4 spin-polarized fermions with Coulomb and harmonic forces in 3D

In the 3D continuum (ħ = 1), 4 spin-polarized fermions have H = Σ pᵢ²/2 + Σ (−1/rᵢⱼ + 2rᵢⱼ²), with 6 pairs. Bound the lowest energy E at zero total momentum.

Final and intermediate bounds are rounded outwards (lower ones down, upper ones up), with their coefficients rounded in the safe direction. Gaps come from the printed numbers.

1. Hall and Post's identity. At zero total momentum Σ pᵢ² = Σ (pᵢ − pⱼ)²/4, so H is 1/2 of a sum over pairs of h = −∇² − 2/r + 4r². All 6 pairs are odd in r.

2. A Coulomb envelope. Positive powers of r are convex in 1/r, so they lie above their tangents, and −∇² − g/r ≥ −g²/(2ℓ + 2)² at angular momentum ℓ.
Touching at r = 0.94, h ≥ −∇² + 10.6032 − 8.644672/r ≥ 10.6032 − 8.644672²/16 ≥ 5.932 for odd pairs.
So E ≥ 3·5.932 ≥ 17.79.

3. Local energies. If φu > 0 and Q = r(h − ε)(φu)/φ ≥ 0, then h ≥ ε at that angular momentum, by Barta's inequality. The polynomial u is the series solution of Q = 0, cut off and rounded down.
Odd pairs are lowest at ℓ = 1.
ε = 7.60, φ = r·exp(−0.99r − 0.8r²): Q = −ru″ − (4 − 1.98r − 3.2r²)u′ + (1.96 − 0.5801r − 3.168r² + 1.44r³)u.
Then u = 1 + 0.49r gives Q ≥ 1.35r − 1.89r² − 0.113r³ + 0.705r⁴ ≥ r(r − 1.01)²(1.311 + 0.705r), term by term.
ε = 7.73, φ = r·exp(−1.4r − 0.8r²): Q = −ru″ − (4 − 2.8r − 3.2r²)u′ + (3.6 − 1.69r − 4.48r² + 1.44r³)u.
Then u = 1 + 0.9r + 0.407r² gives Q ≥ 0.6234r² − 0.6751r³ − 0.5274r⁴ + 0.5860r⁵ ≥ r²(r − 0.99)²(0.632 + 0.5860r), term by term.
ε = 7.76, φ = r·exp(−1.7r − 0.8r²): Q = −ru″ − (4 − 3.4r − 3.2r²)u′ + (4.8 − 2.65r − 5.44r² + 1.44r³)u.
Then u = 1 + 1.2r + 0.719r² + 0.1978r³ gives Q ≥ 0.57525r³ − 0.80865r⁴ − 0.040672r⁵ + 0.28483r⁶ ≥ r³(r − 1.022)²(0.54152 + 0.28483r), term by term.
ε = 7.786, φ = r·exp(−2.6r − 0.8r²): Q = −ru″ − (4 − 5.2r − 3.2r²)u′ + (8.4 − 6.546r − 8.32r² + 1.44r³)u.
Then u = 1 + 2.1r + 2.201r² + 1.446r³ + 0.6553r⁴ + 0.2065r⁵ + 0.04334r⁶ gives Q ≥ 0.004r + 0.0042r² + 0.002254r³ + 0.002524r⁴ + 0.0002062r⁵ + 0.29865r⁶ − 0.22603r⁷ − 0.063229r⁸ + 0.062409r⁹ ≥ r⁶(r − 1.5)²(0.123 + 0.062409r), term by term.
The first polynomial gives E ≥ 3·7.60 = 22.8, and the last E ≥ 3·7.786 ≥ 23.35.

4. A trial state. Fill the unit oscillator's orbitals, labelled by Cartesian quanta: (0,0,0) (1,0,0) (0,1,0) (0,0,1) for all spins parallel. The pair distribution follows from the form factors ⟨a|e^(ik·r)|b⟩, quoted without e^(−x/2), where x = k²/2. Each mode contributes the Laguerre polynomial Lₙ(y) on the diagonal, and the squared modulus (m!/n!)y^(n−m)[Lₘ^(n−m)(y)]² between m < n quanta, with y half the square of that component of k. The squared form factors between different orbitals average to x/3 for (0,0,0)(1,0,0), (0,0,0)(0,1,0), (0,0,0)(0,0,1); x²/15 for (1,0,0)(0,1,0), (1,0,0)(0,0,1), (0,1,0)(0,0,1).
Averaged over directions, the square of the diagonal form factors' sum is 16 − 8x + x².
Exchange removes the sum of all squared moduli, 4 + x².
Halving the rest, Σ⟨e^(ik·rᵢⱼ)⟩ = (6 − 4x)e^(−x). By Fourier transformation, xʲe^(−x) adds to ⟨rˢ⟩ the Gaussian's value times (−s/2)(1 − s/2)…(j − 1 − s/2).
In Σ⟨1/rᵢⱼ⟩ the powers of x count as 1, 1/2 times √(2/π), which gives (6 − 2)·√(2/π) ≥ 3.1915.
In Σ⟨rᵢⱼ²⟩ the powers of x count as 1, −1 times 3, which gives (6 + 4)·3 = 30.
No particle can lose a quantum, so the centre of mass is in its ground state, and the relative motion has the oscillator energy 3 + 9/2 = 15/2, half of it kinetic.

5. The upper bound. Stretching that state by t gives ⟨H⟩ ≤ 15/(4t²) − 3.1915/t + 60t². At t = 0.47, E ≤ 23.44.

Result: 23.35 ≤ E ≤ 23.44. Relative to the trial state's kinetic energy, (15/4)/0.47² ≈ 17.0, the gaps are 33.2% (Coulomb envelope), 3.8% (first polynomial) and 0.53% (last polynomial). The pair's numerical solution, which guided each ε, would give 23.39 (uncertified).

Second case. 4 spin-polarized fermions have H = Σ pᵢ²/2 + Σ (−1/rᵢⱼ + 8rᵢⱼ²), with 6 pairs.

1. Hall and Post's identity. At zero total momentum Σ pᵢ² = Σ (pᵢ − pⱼ)²/4, so H is 1/2 of a sum over pairs of h = −∇² − 2/r + 16r². All 6 pairs are odd in r.

2. A Coulomb envelope.
Touching at r = 0.68, h ≥ −∇² + 22.1952 − 12.061824/r ≥ 22.1952 − 12.061824²/16 ≥ 13.102 for odd pairs.
So E ≥ 3·13.102 ≥ 39.30.

3. Local energies.
Odd pairs are lowest at ℓ = 1.
ε = 16.5, φ = r·exp(−1.3r − 1.6r²): Q = −ru″ − (4 − 2.6r − 6.4r²)u′ + (3.2 − 2.19r − 8.32r² + 5.76r³)u.
Then u = 1 + 0.8r gives Q ≥ 2.45r − 4.96r² − 0.896r³ + 4.60r⁴ ≥ r(r − 0.67)²(5.26 + 4.60r), term by term.
ε = 16.77, φ = r·exp(−1.9r − 1.6r²): Q = −ru″ − (4 − 3.8r − 6.4r²)u′ + (5.6 − 4.38r − 12.16r² + 5.76r³)u.
Then u = 1 + 1.4r + 0.878r² gives Q ≥ 2.257r² − 3.872r³ − 2.613r⁴ + 5.057r⁵ ≥ r²(r − 0.7060)²(4.5274 + 5.057r), term by term.
ε = 16.83, φ = r·exp(−2.4r − 1.6r²): Q = −ru″ − (4 − 4.8r − 6.4r²)u′ + (7.6 − 6.59r − 15.36r² + 5.76r³)u.
Then u = 1 + 1.9r + 1.697r² + 0.7481r³ gives Q ≥ 0.0016r² + 3.5725r³ − 5.6884r⁴ − 1.7161r⁵ + 4.3090r⁶ ≥ r³(r − 0.81)²(5.26 + 4.3090r), term by term.
ε = 16.897, φ = r·exp(−3.5r − 1.6r²): Q = −ru″ − (4 − 7r − 6.4r²)u′ + (12 − 13.147r − 22.4r² + 5.76r³)u.
Then u = 1 + 3r + 4.385r² + 3.964r³ + 2.423r⁴ + 0.9992r⁵ + 0.2518r⁶ gives Q ≥ 0.003r + 0.017r² + 0.006405r³ + 0.002092r⁴ + 0.002819r⁵ + 0.99255r⁶ − 2.0669r⁷ + 0.11507r⁸ + 1.4503r⁹ ≥ r⁶(r − 0.67)²(2.05 + 1.4503r), term by term.
The first polynomial gives E ≥ 3·16.5 = 49.5, and the last E ≥ 3·16.897 ≥ 50.69.

4. A trial state. As in the last case.

5. The upper bound. Stretching that state by t gives ⟨H⟩ ≤ 15/(4t²) − 3.1915/t + 240t². At t = 0.34, E ≤ 50.80.

Result: 50.69 ≤ E ≤ 50.80. Relative to the trial state's kinetic energy, (15/4)/0.34² ≈ 32.4, the gaps are 35.5% (Coulomb envelope), 4.0% (first polynomial) and 0.34% (last polynomial). The pair's numerical solution would give 50.75 (uncertified).